Casimir bounds for spins 3/2 on a centred octahedron

All 7 sites have spin s = 3/2. H = Σ J Sᵢ·Sⱼ over 18 bonds:
J = 2 on 1–7, 2–7, 3–7, 4–7, 5–7, 6–7
J = 1 on 1–2, 1–3, 1–4, 1–5, 2–3, 2–5, 2–6, 3–4, 3–6, 4–5, 4–6, 5–6
Bound E₀, the lowest of its 16,384 energies, by splitting H into solvable pieces.

Bounds are rounded outwards (lower ones down, upper ones up). Gaps come from the printed bounds.

If H is a sum of pieces, E₀ is at least the sum of their lowest eigenvalues. S(A) sums the spins on the sites A, so S(A)² = Σ s(s+1) + 2Σ Sᵢ·Sⱼ. Two such spins of sizes a and b, coupled to c (written a ⊗ b → c), have S(A)·S(B) = [c(c+1) − a(a+1) − b(b+1)]/2. Images are under the 48 symmetries generated by (1 2)(4 6), (3 5) and (2 3)(4 5).

Minimizing each bond, E₀ ≥ −12×(3/2)×(3/2 + 1) − 6×2×(3/2)×(3/2 + 1) = −90. That would need S₇·S(1…6) = −6×3.75 = −22.5, below its minimum −15.

A star is a site with some of its neighbours. A linear program shares the couplings among stars:
  1.5 S₇·S(1…6) ≥ −1.5×(3/2)×(9 + 1) = −22.5
  0.5 S₁·S(2,3,4,5,7) ≥ −0.5×(3/2)×(15/2 + 1) = −6.375 [6 images]
Pairs in several pieces get their full J: 2×0.5 = 1 on 1–2; 1.5 + 0.5 = 2 on 1–7 (and pairs equivalent by symmetry). So E₀ ≥ −22.5 − 6×6.375 = −60.75. No weights do better: ⟨Sᵢ·Sⱼ⟩ = −2.5625 on 1–2, 1–3, 1–4, 1–5, 2–3, 2–5, 2–6, 3–4, 3–6, 4–5, 4–6, 5–6; −2.5 on 1–7, 2–7, 3–7, 4–7, 5–7, 6–7 obeys all such inequalities at this energy. But it makes S(1,2,3,7)² = 15 + 2×(−3×2.5625 − 3×2.5) = −15.375, below its minimum 0.

Adding triangles and tetrahedra:
  0.25 S(1,2,3,7)² ≥ 0 [8 images]
Pairs in several pieces get their full J: 2×0.5 = 1 on 1–2; 4×0.5 = 2 on 1–7 (and pairs equivalent by symmetry). Subtract the squares' s(s+1) terms, 8×3.75 = 30. So E₀ ≥ −30. Bicliques such as S(1,6)·S(2,3,4,5,7) gain nothing.

S(A)², S(B)² and S(A)·S(B) commute, so mixed pieces are solvable too, bonded or not:
  2 S₇·S(1…6) + 0.5 S(1…6)² is least at 3/2 ⊗ 3 → 3/2: 2×(−6) + 0.5×12 = −6
  −S₁·S₆ ≥ −(3/2)×(3/2) = −2.25; likewise S₂·S₄ and S₃·S₅
Pairs in several pieces get their full J: 1 − 1 = 0 on 1–6 (and pairs equivalent by symmetry). Subtract the squares' s(s+1) terms, 3×3.75 = 11.25. So E₀ ≥ −6 − 3×2.25 − 11.25 = −24.

Any state's mean energy bounds E₀ from above. A collinear state with 2, 3, 4, 5 down frustrates 1–7, 2–3, 2–5, 3–4, 4–5, 6–7 and gives −4×4.5 − 8×2.25 + 4×2.25 + 2×4.5 = −18. In a coupled state Sᵢ acts as gᵢS(A) (projection theorem), with g = 1 at first. Joining A to B adds the energy K times the product S(A)·S(B), where K = Σ J gᵢgⱼ over the bonds between them:
  Align S(1,6,7) to 9/2: g = 1/3, inner bonds 2×2×2.25 = 9.
  Align S(2,3,4,5) to 6: g = 1/4, inner bonds 4×1×2.25 = 9.
  S(1,6,7) with S(2,3,4,5), 9/2 ⊗ 6 → 3/2: product (3.75 − 24.75 − 42)/2 = −31.5, K = 8×1×(1/4)×(1/3) + 4×2×(1/4)×(1/3) = 4/3, energy −42.
So E₀ ≤ 2×9 − 42 = −24, with S = 3/2.

method | certified E₀ | relative gap to −24.000
18 bonds | ≥ −90.000 | 275%
+ 213 stars | ≥ −60.750 | 153%
+ 28 triangles and tetrahedra | ≥ −30.000 | 25%
+ 156 bicliques | ≥ −30.000 | 25%
4 pieces as above | ≥ −24.000 | 0
SDP, ⟨O†O⟩ ≥ 0 for O linear in the spins (3 moments, <0.1 s) | ≥ −30.001 | 25%
SDP, O quadratic (20 moments, <0.1 s) | ≥ −24.126 | 0.53%
collinear | ≤ −18.000 | 25%
coupled | ≤ −24.000 | 0

The bounds meet: E₀ = −24 exactly, and the coupled state minimizes every piece of the last split at once.